Ground-state energy of soft matter in 7 dimensions with the flat-topped repulsion exp(−(r/1.22)⁶)

Identical classical particles lie in 7 dimensions at mean density 1, with the pair energy v(r) = exp(−(r/1.22)⁶). They may coincide. Bound e₀, the infimum of the energy per particle e over all periodic configurations, with any cell and any number of particles in it.

Bounds are rounded outwards (lower ones down, upper ones up). Unless stated otherwise, gaps come from the printed bounds, and shares of the gap are rounded so that they add up.

Poisson summation gives, for any smooth and rapidly falling radial h,
e = [ĥ(0) − h(0)]/2 + ½ Σ n (v − h)(r) + ½ Σ m ĥ(k),
where n is the mean number of partners at distance r, m ≥ 0 is the Bragg intensity at |k| > 0 (1 for each reciprocal vector of a lattice), and transforms use exp(−2πik·x). The first term is Cohn and Kumar's bound if h ≤ v and ĥ ≥ 0. Numerically v̂(0) = 20.57, and v̂ dips to −0.22 at k = 1.02, so h = v isn't allowed. The E₇* crystal has its first Bragg shell at 1.346, and putting that at the dip would take (1.346/1.02)⁷ = 7.0 particles per site.

The best trial crystal from a wider scan, and four of its rivals, with each pair on a site costing v(0) = 1. Both v and e use the unrounded r, and e covers all shells, with the tail bounded.
crystal | per site | first three r (n) on other sites | v(r) | e, at most
D₇⁺ | 4 | 1.613 (256), 1.724 (336), 2.361 (1792) | 0.00483, 0.000349, <10⁻¹² | 2.177
E₇ | 4 | 1.641 (504), 2.32 (3024), 2.842 (8288) | 0.00270, <10⁻¹², <10⁻¹² | 2.180
E₇ | 5 | 1.694 (630), 2.395 (3780), 2.934 (10360) | 0.000775, <10⁻¹², <10⁻¹² | 2.245
D₇⁺ | 5 | 1.665 (320), 1.78 (420), 2.437 (2240) | 0.00157, 6.51×10⁻⁵, <10⁻¹² | 2.265
E₇ | 6 | 1.739 (756), 2.459 (4536), 3.011 (12432) | 0.000231, <10⁻¹², <10⁻¹² | 2.588
Thick alternating slabs of two crystals do better: E₇ with 5 per site (volume 0.9 per particle, e ≤ 2.454) and E₇ with 4 per site (volume 1.04 per particle, e ≤ 2.056). The lever rule gives them 2/7 and 5/7 of the particles, so e₀ ≤ 2.170.

A certificate of degree 3. With x = 0.6πr² and y = πk²/0.6, the transform takes x, x², x³ times e⁻ˣ to 3.5 − y, 15.75 − 9y + y², 86.625 − 74.25y + 16.5y² − y³ times 0.6^(−7/2) e⁻ʸ. So
h = (0.996 + 0.121x − 0.00273x² − 0.00893x³) e⁻ˣ has
ĥ = 0.6^(−7/2) (0.60294125 + 0.5666225y − 0.150075y² + 0.00893y³) e⁻ʸ.
Interval arithmetic proves h ≤ v and ĥ ≥ 0. It's nearly tight at r = 0 (v = 1.000, h = 0.9960), r = 1.68 (v = 0.001093, h = 0.001066) and k = 1.3 (ĥ = 4.6×10⁻⁵). With ĥ(0) = 3.6037 it gives e₀ ≥ 1.30.

Higher degrees, verified in the same way, with the best of five widths. Gaps are relative to the upper bound. The shells (uncertified) are the first with a weight over 0.001 in the relaxed optimum, the cheapest n, m ≥ 0 that obey Poisson's formula to that degree. No configuration need have them.
degree | x/πr² | r (n) | k (m) | lower bound | gap | seconds (for that width)
3 | 0.6 | 0 (1.8), 1.676 (710) | 1.302 (467) | 1.327 | 39% | 0.04
7 | 0.6 | 0 (2.78), 1.667 (602), 2.493 (6733) | 1.141 (162), 1.75 (2764) | 1.837 | 15% | 0.06
15 | 0.5 | 0 (3.02), 1.667 (584), 2.409 (4300) | 1.121 (146), 1.621 (1083) | 1.945 | 10% | 0.07
27 | 1 | 0 (3.02), 1.666 (583), 2.404 (4154) | 1.12 (145), 1.616 (1033) | 1.951 | 10% | 0.1
Degree 41 gave no better verified bound. So 1.951 ≤ e₀ ≤ 2.170.

The gap, from unrounded values, shell by shell in the best trial state (within a slab, m is multiplied by its density):
crystal, per site | shell | n or m | share of gap
E₇, 5 | r = 0 | 4 | under 0.1%
E₇, 5 | r = 1.669 | 630 | 0.1%
E₇, 5 | k = 1.038 | 62.2 | 17.8%
E₇, 5 | k = 1.199 | 140 | 9.7%
E₇, 4 | r = 0 | 3 | under 0.1%
E₇, 4 | r = 1.65 | 504 | 5.3%
E₇, 4 | k = 1.05 | 53.8 | 26.0%
E₇, 4 | k = 1.212 | 121 | 25.1%
The density difference between the slabs, which is intensity near k = 0, supplies 4.8%. Farther shells supply 11.2%.

The last h also proves e₀ ≥ 2.451ρ − 0.5 at every density ρ. If no two particles are closer than r₀, h ≤ v is only needed beyond it, and degree 41 gives e ≥ 1.978 for r₀ = 0.1, e ≥ 2.062 for r₀ = 0.2 and e ≥ 2.214 for r₀ = 0.3. So no configuration that keeps all particles 0.3 apart can reach e₀.